Temple's inequality by Wick ordering in two dimensions

(a) A particle in two dimensions has H = −∇² + V with V = x⁴/4 + y⁴/5 + xy² + x² + y² (ħ²/2m = 1). E₀ is its lowest energy. Enclose E₀ from the mean and variance of H in a Gaussian.
(b) As in (a), with V = x⁴/4 + y⁴/2 + xy² + x² + y².
(c) As in (a), with V = x⁴/4 + 2y⁴ + xy² + x² + y².

Bounds are rounded outwards (lower ones down, upper ones up), and energy variances are rounded up. Gaps and percentages come from the rounded numbers as printed.

(a) The ground state is unchanged by every reversal of coordinates that keeps V; let E₁ be the next such level. With V₀ = x² + 4y²/9,
  V − V₀ = (1/4)(x² − 2y²/3 − 2/3)² + (4/45)(y² + 15x/8)² + (1/3)(xy + y)² + x²/48 − 1/9
V₀'s first such excited state is the one that grows as x times its Gaussian, at 1 + 2/3 + 2 = 11/3, so E₁ ≥ 11/3 − 1/9 = 32/9 = ρ. If E₁ ≥ ρ, then (H − E₀)(H − ρ) ≥ 0, so a state of mean energy η < ρ and variance σ² gives Temple's bounds η − σ²/(ρ − η) ≤ E₀ ≤ η.

If a Gaussian φ² gives x the variance α, the Wick powers :x²: = x² − α, :x³: = x³ − 3αx and :x⁴: = x⁴ − 6αx² + 3α² are orthogonal, with ⟨(:xⁿ:)²⟩ = n!αⁿ. Mixed powers are their products. In them, the constant term of Hφ/φ is η and the rest gives σ².

Take φ = e^(−x²/2 − y²/2), with variances (1/2, 1/2). Then
  Hφ/φ = x⁴/4 + y⁴/5 + xy² + 2
    = (1/4):x⁴: + (1/5):y⁴: + :xy²: + (3/4):x²: + (3/5):y²: + (1/2):x: + 187/80
  σ² = (1/4)²(3/2) + (1/5)²(3/2) + (1/4) + (3/4)²(1/2) + (3/5)²(1/2) + (1/2)²(1/2) ≤ 0.99
with 28% of that from :x²:. So η = 187/80 and E₀ ≥ 187/80 − 0.99/(32/9 − 187/80) = 21395/14032 > 1.524.

Take φ = e^(−5x²/8 − 5y²/8), with variances (2/5, 2/5). Then
  Hφ/φ = x⁴/4 + y⁴/5 + xy² − 9x²/16 − 9y²/16 + 5/2
    = (1/4):x⁴: + (1/5):y⁴: + :xy²: + (3/80):x²: − (33/400):y²: + (2/5):x: + 1133/500
  σ² = (1/4)²(384/625) + (1/5)²(384/625) + (16/125) + (3/80)²(8/25) + (33/400)²(8/25) + (2/5)²(2/5) ≤ 0.258
with 50% of that from :xy²:. So η = 1133/500 and E₀ ≥ 1133/500 − 0.258/(32/9 − 1133/500) > 2.065.

So 2.065 ≤ E₀ ≤ 2.266, a gap of 9.1% of the zero-point energy. Numerically (uncertified) E₀ ≈ 2.2125. On the same scale the lower bounds 1.524 and 2.065 miss it by 31% and 6.7%, and the upper bounds 2.338 and 2.266 by 5.7% and 2.4%.

(b) With V₀ = 25x²/16 + 9y²/16,
  V − V₀ = (1/4)(x² − y² − 9/8)² + (1/4)(y² − 5/4)² + (1/2)(xy + y)² − 181/256
V₀'s first such excited state is the one that grows as x times its Gaussian, at 5/4 + 3/4 + 5/2 = 9/2, so E₁ ≥ 9/2 − 181/256 > 37/10 = ρ.

Take φ = e^(−x²/2 − y²), with variances (1/2, 1/4). Then
  Hφ/φ = x⁴/4 + y⁴/2 + xy² − 3y² + 3
    = (1/4):x⁴: + (1/2):y⁴: + :xy²: + (3/4):x²: − (9/4):y²: + (1/4):x: + 81/32
  σ² = (1/4)²(3/2) + (1/2)²(3/32) + (1/16) + (3/4)²(1/2) + (9/4)²(1/8) + (1/4)²(1/2) ≤ 1.13
with 56% of that from :y²:. So η = 81/32 and E₀ ≥ 81/32 − 1.13/(37/10 − 81/32) = 46807/29920 > 1.564.

Take φ = e^(−5x²/8 − 3y²/4), with variances (2/5, 1/3). Then
  Hφ/φ = x⁴/4 + y⁴/2 + xy² − 9x²/16 − 5y²/4 + 11/4
    = (1/4):x⁴: + (1/2):y⁴: + :xy²: + (3/80):x²: − (1/4):y²: + (1/3):x: + 479/200
  σ² = (1/4)²(384/625) + (1/2)²(8/27) + (4/45) + (3/80)²(8/25) + (1/4)²(2/9) + (1/3)²(2/5) ≤ 0.261
with 34% of that from :xy²:. So η = 479/200 and E₀ ≥ 479/200 − 0.261/(37/10 − 479/200) = 439/200 = 2.195.

So 2.195 ≤ E₀ ≤ 2.395, a gap of 8.5% of the zero-point energy. Numerically (uncertified) E₀ ≈ 2.3518. On the same scale the lower bounds 1.564 and 2.195 miss it by 33% and 6.7%, and the upper bounds 2.532 and 2.395 by 7.7% and 1.8%.

(c) With V₀ = 16x²/9 + y²,
  V − V₀ = (1/4)(x² − y² − 14/9)² + (7/4)(y² − 23/63)² + (1/2)(xy + y)² − 1901/2268
V₀'s first such excited state is the one that grows as x times its Gaussian, at 4/3 + 1 + 8/3 = 5, so E₁ ≥ 5 − 1901/2268 > 41/10 = ρ.

Take φ = e^(−x²/2 − y²), with variances (1/2, 1/4). Then
  Hφ/φ = x⁴/4 + 2y⁴ + xy² − 3y² + 3
    = (1/4):x⁴: + 2:y⁴: + :xy²: + (3/4):x²: + (1/4):x: + 45/16
  σ² = (1/4)²(3/2) + 2²(3/32) + (1/16) + (3/4)²(1/2) + (1/4)²(1/2) ≤ 0.844
with 44% of that from :y⁴:. So η = 45/16 and E₀ ≥ 45/16 − 0.844/(41/10 − 45/16) = 88867/41200 > 2.156.

Take φ = e^(−2x²/3 − y²), with variances (3/8, 1/4). Then
  Hφ/φ = x⁴/4 + 2y⁴ + xy² − 7x²/9 − 3y² + 10/3
    = (1/4):x⁴: + 2:y⁴: + :xy²: − (31/144):x²: + (1/4):x: + 2129/768
  σ² = (1/4)²(243/512) + 2²(3/32) + (3/64) + (31/144)²(9/32) + (1/4)²(3/8) ≤ 0.489
with 77% of that from :y⁴:. So η = 2129/768 and E₀ ≥ 2129/768 − 0.489/(41/10 − 2129/768) > 2.403.

So 2.403 ≤ E₀ ≤ 2.773, a gap of 14% of the zero-point energy. Numerically (uncertified) E₀ ≈ 2.7346. On the same scale the lower bounds 2.156 and 2.403 miss it by 21% and 12%, and the upper bounds 2.813 and 2.773 by 2.9% and 1.4%.